The vorticity at which a superconducting disc nucleates in a non-uniform field

The linearized Ginzburg–Landau operator H = (−i∇ − A)² + 4r² acts on the continuum disc r < 1, with ∂ψ/∂r = 0 at r = 1. The field is B = 4r², so A_φ = r³. Which angular factor e^(imφ) has the lowest level E, and what is E?

Bounds are rounded outwards (lower ones down, upper ones up). Gaps come from the printed numbers.

The enclosed flux is Φ = r⁴ quanta, and sector m has the potential (m − Φ)²/r² + 4r². Since 0 ≤ Φ ≤ 1, any m < 0 or m > 1 has a higher potential everywhere than the nearer of those two, and can't be lowest. Put x = r² and write the radial function as r^|m| f(x). For f > 0 obeying the boundary conditions, a sector's lowest level lies within the range of Hf/f (Barta). When its numerator and denominator are expanded in x^j(1 − x)^(n − j), with n the larger degree, Hf/f is a weighted mean of the ratios of their coefficients. Numerical solutions suggest separating the sectors at 3.8.

m = 0: Hf = −4x f″ − 4f′ + (4x + x³)f, with f′(1) = 0.
  f = 3 − 2x + x², f′ = −2 + 2x,
  Hf/f = (8 − 4x − 8x² + 7x³ − 2x⁴ + x⁵)/(3 − 2x + x²).
The ratios are 8/3 ≈ 2.67, 36/13 ≈ 2.77, 56/23 ≈ 2.43, 39/21 ≈ 1.86, 12/10 ≈ 1.20, 2/2 ≈ 1.00, all below 3.8.

m = 1: Hf = −4x f″ − 8f′ + (2x + x³)f, with f′(1) = −½f(1).
  f = 7 − 4x + x², f′ = −4 + 2x,
  Hf/f = (32 − 10x − 8x² + 9x³ − 4x⁴ + x⁵)/(7 − 4x + x²).
The ratios are 32/7 ≈ 4.57, 150/31 ≈ 4.84, 272/55 ≈ 4.95, 245/49 ≈ 5.00, 110/22 ≈ 5.00, 20/4 ≈ 5.00, all above 3.8.

So the ground state has m = 0. Polynomials fitted to flatten Hf/f about the numerical energies, checked exactly, for it and for m = 1, which lies about 2.80 higher:
degree | E ≥ | E ≤ | m = 1 level ≥ | ≤ | E's gap/splitting | seconds
3 | 2.05 | 2.20 | 4.900 | 4.960 | 0.054 | 0.02
4 | 2.1253 | 2.1283 | 4.9277 | 4.9342 | 0.0011 | 0.01
6 | 2.126689 | 2.126724 | 4.930989 | 4.931015 | 1.3e-5 | 0.02
8 | 2.12670561 | 2.12670590 | 4.93100207 | 4.93100223 | 1.0e-7 | 0.03

The candidate sectors' lowest levels are about 2.127 (m = 0) and 4.931 (m = 1).

The lowest sector as B is scaled:
factor | m | lower | upper
0.3 | 0 | 1.9335 | 1.9336
0.55 | 0 | 1.9791 | 1.9792
0.85 | 0 | 2.0684 | 2.0685
1 | 0 | 2.1267 | 2.1268
1.1 | 0 | 2.1704 | 2.1705